Moment hierarchy for a compass–Heisenberg-type model on the face-centred cubic lattice, K = (−1, −1), J = 0.3

Spins 1/2 with Pauli matrices σ = (X, Y, Z) sit on the infinite face-centred cubic lattice. Its 3D cell has one site (A), and A(1,0,0) is A shifted by (1,0,0) cells. Each cell's six bonds form two symmetry classes:
class 1, K₁ = −1: x-bonds A–A(1,0,0), A–A(0,1,0), A–A(1,0,1), A–A(0,1,1) (making a connected net)
class 2, K₂ = −1: y-bonds A–A(0,0,1), A–A(1,−1,0) (making sheets)
H = Σ K σᵞᵢσᵞⱼ + J Σ σᵢ·σⱼ counts each bond once, with J = 0.3. Here γ is the bond's own axis. Bound the ground-state energy per site, e.

Bounds and proved ranges are rounded outwards (lower ends down, upper ends up), and a tiny safety margin can shift even round values. Gaps and percentages come from the printed numbers.

Let k₁, k₂ be the means of ⟨σᵞσᵞ⟩ over each class and c₁, c₂ those of ⟨σ·σ⟩ over each class. Then e = −4k₁ − 2k₂ + 1.2 c₁ + 0.6 c₂. One bond is diagonal in Bell states, with levels 0.1, 1.3, −0.7, −0.7. Term by term, e ≥ −6 × 0.7 = −4.2000.

Any state bounds e from above. These repeat a unit along the given cell vectors, perhaps with commuting or disjoint gates on top, so that interval arithmetic can evaluate them on the infinite lattice.
optimized unit | repeated by | e ≤
two unentangled spins | (1,1,1) (1,−1,0) (0,0,1) | −2.6 + 10⁻⁶
two spins with 12 commuting gates exp(−iθSᶻSᶻ), one a bond, in local axes | (1,1,1) (1,−1,0) (0,0,1) | −2.6314
one 4-site cluster | (1,−1,1) (1,−1,−1) (0,2,1) | −2.6078
one 4-site cluster joined by one 4-site gate | (1,−1,1) (1,−1,−1) (0,2,1) | −2.6172

The matrix ⟨P†Q⟩ over any list of operators is positive semidefinite in every state. A ground state averaged over symmetries keeps its energy, so entries can be equated under translations and 16 point operations, and many vanish or coincide by spin symmetries and time reversal. Optimizing over the remaining entries, or moments, is a semidefinite program, whose dual certificate is verified in interval arithmetic. The list is centred on A, with 1 included, and reach is the sum of an operator's sites' distances from the centre, in bonds. For example, with A, A(1,0,0), A(0,0,1), A(−1,0,0) as sites 0 to 3, the matrix's real part includes
P \ Q | X₀ | X₁ | X₂ | iZ₀Y₂ | iZ₀Y₃
X₀ | 1 | k₁ | ⟨X₀X₂⟩ | k₂ | ⟨Y₀Y₃⟩
X₁ | k₁ | 1 | ⟨X₁X₂⟩ | 0 | 0
X₂ | ⟨X₀X₂⟩ | ⟨X₁X₂⟩ | 1 | −⟨Z₀Z₂⟩ | 0
iZ₀Y₂ | k₂ | 0 | −⟨Z₀Z₂⟩ | 1 | ⟨Y₀Y₃⟩
iZ₀Y₃ | ⟨Y₀Y₃⟩ | 0 | 0 | ⟨Y₀Y₃⟩ | 1

rung | operators added (how many) | moments | e ≥ | relative gap to −2.6314 | uncertified k₁, k₂, c₁, c₂ | seconds
1 | X, Y, Z to reach 1 (39); H's own bond strings to reach 1 (36) | 24 | −2.6902 | 2.2% | 0.17, 0.91, −0.65, 0.98 | <0.1
2 | X, Y, Z to reach 3 (441); H's own bond strings to reach 2 (108) | 477 | −2.6902 | 2.2% | 0.17, 0.91, −0.65, 0.98 | 1
3 | other Pauli strings on bonds to reach 2 (216) | 732 | −2.6454 | 0.53% | 0.07, 0.97, −0.84, 0.99 | 2
4 | other Pauli strings on bonds to reach 3 (720) | 2007 | −2.6432 | 0.45% | 0.07, 0.97, −0.86, 0.99 | 13

Starting from rung 3's −2.6454, each group of operators is either dropped or extended by one shell, and the extensions' gains were used to choose rung 4:
operators | e ≥ if dropped | next reach (how many) | moments | e ≥ if extended
X, Y, Z | −2.6902 | not run | – | –
H's own bond strings | −2.6454 | 3 (360) | 1656 | −2.6454
other Pauli strings on bonds | −2.6902 | 3 (720) | 2007 | −2.6432
Of the extensions that were run, that of other Pauli strings on bonds gains most, 0.0022 or 16% of that rung's gap.

Rung 4 raises the −4.2000 found by hand to −2.6432, with a separate certificate that isn't printed. So −2.6432 ≤ e ≤ −2.6314, which is 0.0314 to 0.0432 below the unentangled state's −2.6. Diagonalizing 15 sites with periods (2,1,1) (2,−2,1) (1,−2,−2) gives an uncertified −2.3099, which the upper bound rules out for the infinite lattice. Minimizing and maximizing a mean under rung 3 and e ≤ −2.6314 bounds it too.
symmetry-averaged mean | rung 4, uncertified | best trial state | proved range
k₁ | 0.067 | 0.041 | 0.027 to 0.160
k₂ | 0.970 | 0.987 | 0.890 to 0.995
c₁ | −0.856 | −0.910 | not run
c₂ | 0.987 | 0.993 | ≥ 0.950

At other values of J, rung 3 and a state with commuting gates, its repeating unit and angles chosen afresh for each row, give these bounds, beside the rung's uncertified means:
J | e ≥ | e ≤ | relative gap | k₁ | k₂ | c₁ | c₂
−0.3 | −5.8523 | −5.8444 | 0.14% | 0.99 | 0.05 | 0.99 | 1.00
−0.1 | −4.6632 | −4.6547 | 0.18% | 0.98 | 0.07 | 0.99 | 0.99
0.1 | −3.4838 | −3.4720 | 0.34% | 0.97 | 0.09 | 0.97 | 0.99
0.5 | −3.0001 | −2.9999 | 0.0067% | 0.00 | 1.00 | −1.00 | 1.00
0.7 | −3.4277 | −3.4221 | 0.16% | −0.03 | 0.99 | −1.06 | 0.99
1.1 | −4.3946 | −4.3534 | 0.95% | −0.07 | 0.94 | −1.11 | 0.94